Four particles on a line with contact forces, of masses 1, 1, 1 and ∞

In the 1D continuum (ħ = 1), four particles with masses 1, 1, 1 and ∞ have
H = p₁²/2 + p₂²/2 + p₃²/2 − 3δ(x₁₂) − 6δ(x₁₃) − 2δ(x₁₄) − 4δ(x₂₃) − 6δ(x₂₄) − 2δ(x₃₄).
E is the bottom of the spectrum, with particle 4 fixed, with no exchange symmetry imposed. Here xᵢⱼ = xᵢ − xⱼ.

Final and intermediate bounds are rounded outwards (lower ones down, upper ones up). Percentage gaps come from the printed bounds.

1. Pairs. If the momentum k is conjugate to a separation x, the lowest level of ak² − gδ(x) is −g²/(4a). A sum of such terms is at least the sum of their minima, and repulsions can be dropped. If each particle splits its kinetic energy equally among its pairs, they get a = 1/3, 1/3, 1/6, 1/3, 1/6, 1/6, and E ≥ −(9/(1/3) + 36/(1/3) + 2·4/(1/6) + 16/(1/3) + 36/(1/6))/4 = −111.75.

2. Local energy. The kinks of ψ = exp(−(1/2)(3|x₁₂| + 6|x₁₃| + 4|x₁₄| + 4|x₂₃| + 12|x₂₄| + 4|x₃₄|)) cancel every δ. With the particles in a given order, ψ decays along each gap at a rate that sums the coefficients across it. Let Q = Σ (change of rate at a particle)²/(its mass). With rates in units of 1/2, Hψ/ψ = −(1/8)Q. Up to symmetry the orders are
1234: rates 13, 26, 20; Q = 13² + 13² + 6² = 374
1243: rates 13, 26, 14; Q = 13² + 13² + 14² = 534
1324: rates 13, 15, 20; Q = 13² + 2² + 5² = 198
1342: rates 13, 15, 19; Q = 13² + 2² + 19² = 534
1423: rates 13, 25, 14; Q = 13² + 11² + 14² = 486
1432: rates 13, 25, 19; Q = 13² + 6² + 19² = 566
2134: rates 19, 26, 20; Q = 19² + 7² + 6² = 446
2143: rates 19, 26, 14; Q = 19² + 7² + 14² = 606
2314: rates 19, 25, 20; Q = 19² + 6² + 5² = 422
2413: rates 19, 15, 14; Q = 19² + 1² + 14² = 558
3124: rates 14, 15, 20; Q = 14² + 1² + 5² = 222
3214: rates 14, 25, 20; Q = 14² + 11² + 5² = 342
By Barta's inequality the worst order, 2143, gives E ≥ −(1/8)·606 = −75.75.

3. The same ψ as a trial state. An order's weight is its relative multiplicity (1 unless marked) over the product of its rates:
Σ weights = 1/6760 + 1/4732 + 1/3900 + 1/3705 + 1/4550 + 1/6175 + 1/9880 + 1/6916 + 1/9500 + 1/3990 + 1/4200 + 1/7000 ≤ 0.0022500,
Σ weights·Q = 374/6760 + 534/4732 + 198/3900 + 534/3705 + 486/4550 + 566/6175 + 446/9880 + 606/6916 + 422/9500 + 558/3990 + 222/4200 + 342/7000 ≥ 0.98029,
so E ≤ −(1/8)·0.98029/0.0022500 ≤ −54.46.

Result: −75.75 ≤ E ≤ −54.46. Relative to the trial state's total binding, 54.46, the gaps are 105% (equal shares) and 39.1% (local energy). Orders equivalent to 2143 hold 6.4% of ψ², and those equivalent to 1342, with the largest weight, hold 12.0%.

The same argument bounds each pair of fragments. Their largest Q add up to one of these values, each shown for one split:
234 and 1: 16² + 8² = 320
134 and 2: 10² + 10² = 200
124 and 3: 7² + 15² = 274
123 and 4: 9² + 1² + 10² = 182
34 and 12: 4² + 3² + 3² = 34
24 and 13: 12² + 6² + 6² = 216
23 and 14: 4² + 4² + 4² = 48
So the break-up threshold is at least −(1/8)·320 = −40, and the cluster is bound by at least 14.46.

Second case. Four particles with masses 1, 1, 1 and ∞ have
H = p₁²/2 + p₂²/2 + p₃²/2 − 2δ(x₁₂) − δ(x₁₃) − 3δ(x₁₄) − 2δ(x₂₄) − 2δ(x₃₄).

1. Pairs. If each particle splits its kinetic energy equally among its attractive pairs, they get a = 5/12, 5/12, 1/6, 1/4, 1/4, and E ≥ −(4/(5/12) + 1/(5/12) + 9/(1/6) + 2·4/(1/4))/4 = −24.5.

2. Local energy. The kinks of ψ = exp(−(1/2)(2|x₁₂| + |x₁₃| + 6|x₁₄| + 4|x₂₄| + 4|x₃₄|)) cancel every δ. With rates in units of 1/2, Hψ/ψ = −(1/8)Q. Up to symmetry the orders are
1234: rates 9, 11, 14; Q = 9² + 2² + 3² = 94
1243: rates 9, 11, 5; Q = 9² + 2² + 5² = 110
1324: rates 9, 12, 14; Q = 9² + 3² + 2² = 94
1342: rates 9, 12, 6; Q = 9² + 3² + 6² = 126
1423: rates 9, 11, 5; Q = 9² + 6² + 5² = 142
1432: rates 9, 11, 6; Q = 9² + 5² + 6² = 142
2134: rates 6, 11, 14; Q = 6² + 5² + 3² = 70
2143: rates 6, 11, 5; Q = 6² + 5² + 5² = 86
2314: rates 6, 11, 14; Q = 6² + 5² + 3² = 70
2413: rates 6, 12, 5; Q = 6² + 7² + 5² = 110
3124: rates 5, 12, 14; Q = 5² + 7² + 2² = 78
3214: rates 5, 11, 14; Q = 5² + 6² + 3² = 70
By Barta's inequality a worst order, 1423, gives E ≥ −(1/8)·142 = −17.75.

3. The same ψ as a trial state.
Σ weights = 1/1386 + 1/495 + 1/1512 + 1/648 + 1/495 + 1/594 + 1/924 + 1/330 + 1/924 + 1/360 + 1/840 + 1/770 = 596/31185 ≤ 0.019112,
Σ weights·Q = 94/1386 + 110/495 + 94/1512 + 126/648 + 142/495 + 142/594 + 70/924 + 86/330 + 70/924 + 110/360 + 78/840 + 70/770 = 152/77 ≥ 1.9740,
so E ≤ −(1/8)·1.9740/0.019112 ≤ −12.91.

Result: −17.75 ≤ E ≤ −12.91. Relative to the trial state's total binding, 12.91, the gaps are 89.8% (equal shares) and 37.5% (local energy). Orders equivalent to 1423 hold 10.6% of ψ², and those equivalent to 2143, with the largest weight, hold 15.9%.

The same argument bounds each pair of fragments. Their largest Q add up to one of these values, each shown for one split:
234 and 1: 4² + 4² = 32
134 and 2: 7² + 5² = 74
124 and 3: 8² + 6² = 100
123 and 4: 3² + 2² + 1² = 14
34 and 12: 4² + 2² + 2² = 24
24 and 13: 4² + 1² + 1² = 18
23 and 14: 6² = 36
So the break-up threshold is at least −(1/8)·100 = −12.5, and the cluster is bound by at least 0.41.

Third case. Four particles with masses 1, 1, 1 and ∞ have
H = p₁²/2 + p₂²/2 + p₃²/2 − δ(x₁₂) − δ(x₁₃) − 3δ(x₁₄) − 6δ(x₂₃) − 2δ(x₂₄) + δ(x₃₄).

1. Pairs. If each particle splits its kinetic energy equally among its attractive pairs, they get a = 1/3, 5/12, 1/6, 5/12, 1/6, and E ≥ −(1/(1/3) + 1/(5/12) + 9/(1/6) + 36/(5/12) + 4/(1/6))/4 = −42.45.

2. Local energy. The kinks of ψ = exp(−(1/2)(|x₁₂| + |x₁₃| + 6|x₁₄| + 6|x₂₃| + 4|x₂₄| − 2|x₃₄|)) cancel every δ. With rates in units of 1/2, Hψ/ψ = −(1/8)Q. Up to symmetry the orders are
1234: rates 8, 17, 8; Q = 8² + 9² + 9² = 226
1243: rates 8, 17, 5; Q = 8² + 9² + 5² = 170
1324: rates 8, 11, 8; Q = 8² + 3² + 3² = 82
1342: rates 8, 11, 11; Q = 8² + 3² + 11² = 194
1423: rates 8, 4, 5; Q = 8² + 1² + 5² = 90
1432: rates 8, 4, 11; Q = 8² + 7² + 11² = 234
2134: rates 11, 17, 8; Q = 11² + 6² + 9² = 238
2143: rates 11, 17, 5; Q = 11² + 6² + 5² = 182
2314: rates 11, 4, 8; Q = 11² + 7² + 4² = 186
2413: rates 11, 11, 5; Q = 11² + 6² + 5² = 182
3124: rates 5, 11, 8; Q = 5² + 6² + 3² = 70
3214: rates 5, 4, 8; Q = 5² + 1² + 4² = 42
By Barta's inequality the worst order, 2134, gives E ≥ −(1/8)·238 = −29.75.

3. The same ψ as a trial state.
Σ weights = 1/1088 + 1/680 + 1/704 + 1/968 + 1/160 + 1/352 + 1/1496 + 1/935 + 1/352 + 1/605 + 1/440 + 1/160 ≤ 0.028689,
Σ weights·Q = 226/1088 + 170/680 + 82/704 + 194/968 + 90/160 + 234/352 + 238/1496 + 182/935 + 186/352 + 182/605 + 70/440 + 42/160 ≥ 3.6064,
so E ≤ −(1/8)·3.6064/0.028689 ≤ −15.71.

Result: −29.75 ≤ E ≤ −15.71. Relative to the trial state's total binding, 15.71, the gaps are 170% (equal shares) and 89.4% (local energy). Orders equivalent to 2134 hold 2.3% of ψ², and those equivalent to 1423, with the joint largest weight, hold 21.8%.

The same argument bounds each pair of fragments. Their largest Q (0 for one without attraction) add up to one of these values, each shown for one split:
234 and 1: 10² + 8² = 164
134 and 2: 7² + 3² = 58
124 and 3: 7² + 5² = 74
123 and 4: 7² + 7² = 98
34 and 12: 1² + 1² = 2
24 and 13: 4² + 1² + 1² = 18
23 and 14: 6² + 6² + 6² = 108
So the break-up threshold is at least −(1/8)·164 = −20.5, which is too low for −15.71 to prove binding.